Electron capture from Be³⁺ (n = 3) into Al¹²⁺ (n = 8)

An electron in ℝ³ has H = −½Δ − 13/r_A − 4/r_B in atomic units, with A and B fixed R apart. In ξ = (r_A+r_B)/R and η = (r_B−r_A)/R, the level 9kσ of AlBe¹⁶⁺ has axial angular momentum m = 0, one node in ξ and 7 nodes in η, and 10lσ has one more in η (the names are those of the united atom). How close do their energies E come for 15 ≤ R ≤ 22?

Bounds are rounded outwards (lower ones down, upper ones up). Percentages and the tables' bounds on the gap come from the printed numbers.

A's n = 8 parabolic state with n₁ = 1, n₂ = 6 has E ≈ −169/128 − 4/R − 240/(13R²) − 65.89/R³, and B's n = 3 state with n₂ = 1 has E ≈ −8/9 − 13/R + 117/(4R³). To order 1/R these uncertified curves meet at 9/(497/1152) = 20.9, and with all their terms at 17.8. Their combinations have 6 + 1 = 7 or 8 nodes in η.

With E = −2p²/R², 2r_Ar_B(H−E) is the sum of X = −∂(ξ²−1)∂ + p²(ξ²−1) − 17Rξ on ξ > 1 and Y = −∂(1−η²)∂ + p²(1−η²) − 9Rη on |η| < 1. Both levels use X's second eigenvalue α, with Y's eighth or ninth β. Those never coincide, so 9kσ and 10lσ can't cross. As α + β grows with p and vanishes at a level, the level is above a trial energy exactly when α + β > 0 there. On Laguerre and Legendre series, X and Y are diagonal plus a sum of squares. Dropping the squares beyond a cut gives exact floors under α and β, and zeroing the coefficients beyond it gives ceilings.
At R = 17.8 and p = 16.02, 9kσ has α ≤ −232.50 and β ≤ 232.48, so α + β ≤ −0.02, and 10lσ has α ≥ −232.51 and β ≥ 232.54, so α + β ≥ 0.03. In Y, 256.6(1−η²) − 160.2η crests at η = −0.31 with the value 281.6, 49.1 above 9kσ's β ≈ 232.5, so the electron has to tunnel from B to A.

At 17.8, cuts at N Laguerre and L Legendre terms give:
N | L | 9kσ | 10lσ | apart by at least | time
3 | 20 | [−1.712, −1.616] | [−1.685, −1.591] | overlap | 10 ms
4 | 23 | [−1.6258, −1.6199] | [−1.6209, −1.6185] | overlap | 10 ms
4 | 26 | [−1.62112, −1.62021] | [−1.62034, −1.61950] | overlap | 10 ms
5 | 26 | [−1.620325, −1.620274] | [−1.619611, −1.619567] | 0.000663 | 10 ms
5 | 29 | [−1.620289, −1.620281] | [−1.619582, −1.619573] | 0.000699 | 20 ms
6 | 29 | [−1.620283, −1.620282] | [−1.619575, −1.619574] | 0.000707 | 10 ms

From 15 to 22 the two trade places. The last column has each one's probability (uncertified) of being on B's side of the crest in Y's potential.
R | 9kσ | 10lσ | gap ≤ | on B
15 | [−1.760, −1.759] | [−1.702, −1.701] | 0.059 | 0.99, 0.02
17.72 | [−1.6234, −1.6233] | [−1.6217, −1.6216] | 0.0018 | 0.94, 0.06
17.77 | [−1.62135, −1.62134] | [−1.62045, −1.62044] | 0.00091 | 0.79, 0.21
17.8 | [−1.6202822, −1.6202821] | [−1.6195745, −1.6195744] | 0.000708 | 0.47, 0.53
17.82 | [−1.61970, −1.61969] | [−1.61889, −1.61888] | 0.00082 | 0.24, 0.76
17.87 | [−1.6185, −1.6184] | [−1.6170, −1.6169] | 0.0016 | 0.05, 0.95
22 | [−1.549, −1.548] | [−1.480, −1.479] | 0.070 | <0.01, >0.99

A table says nothing between its rows, but the product RE falls as R grows, by the virial theorem. So on a stretch [x, y] the gap is at least (y × 10lσ's floor at y − x × 9kσ's ceiling at x)/y. For instance,
on [21.05, 22], (21.05×1.561 − 22×1.48)/22 ≥ 0.0135;
on [20.32, 21.05], (20.32×1.572 − 21.05×1.507)/21.05 ≥ 0.0104;
on [19.76, 20.32], (19.76×1.581 − 20.32×1.529)/20.32 ≥ 0.00842;
on [17.8027, 17.8069], (17.8027×1.62019 − 17.8069×1.61935)/17.8069 ≥ 0.000457;
on [17.7986, 17.8027], (17.7986×1.62032 − 17.8027×1.61949)/17.8027 ≥ 0.000456;
on [17.7945, 17.7986], (17.7945×1.62046 − 17.7986×1.61962)/17.7986 ≥ 0.000466;
on [15.05, 15.66], (15.05×1.756 − 15.66×1.679)/15.66 ≥ 0.00859;
on [15, 15.05], (15×1.759 − 15.05×1.7)/15.05 ≥ 0.0531.
54 stretches prove a gap of at least 0.000400, 92 stretches (1.5 s) prove 0.000650, and 164 stretches (3.0 s) prove 0.000695. So the least gap is in [0.000695, 0.000708], which fixes it to 1.9%; its top end is 0.080% of Be³⁺'s n = 3 binding energy.

The slopes of the two series differ by 9/R² − 36.9/R³ − 285/R⁴ = 0.0190 at R = 17.8. With that, Landau–Zener theory (no bound) gives even odds of capture in one passage at the radial speed π(0.000708)²/(2 ln 2 × 0.0190) = 6.0×10⁻⁵.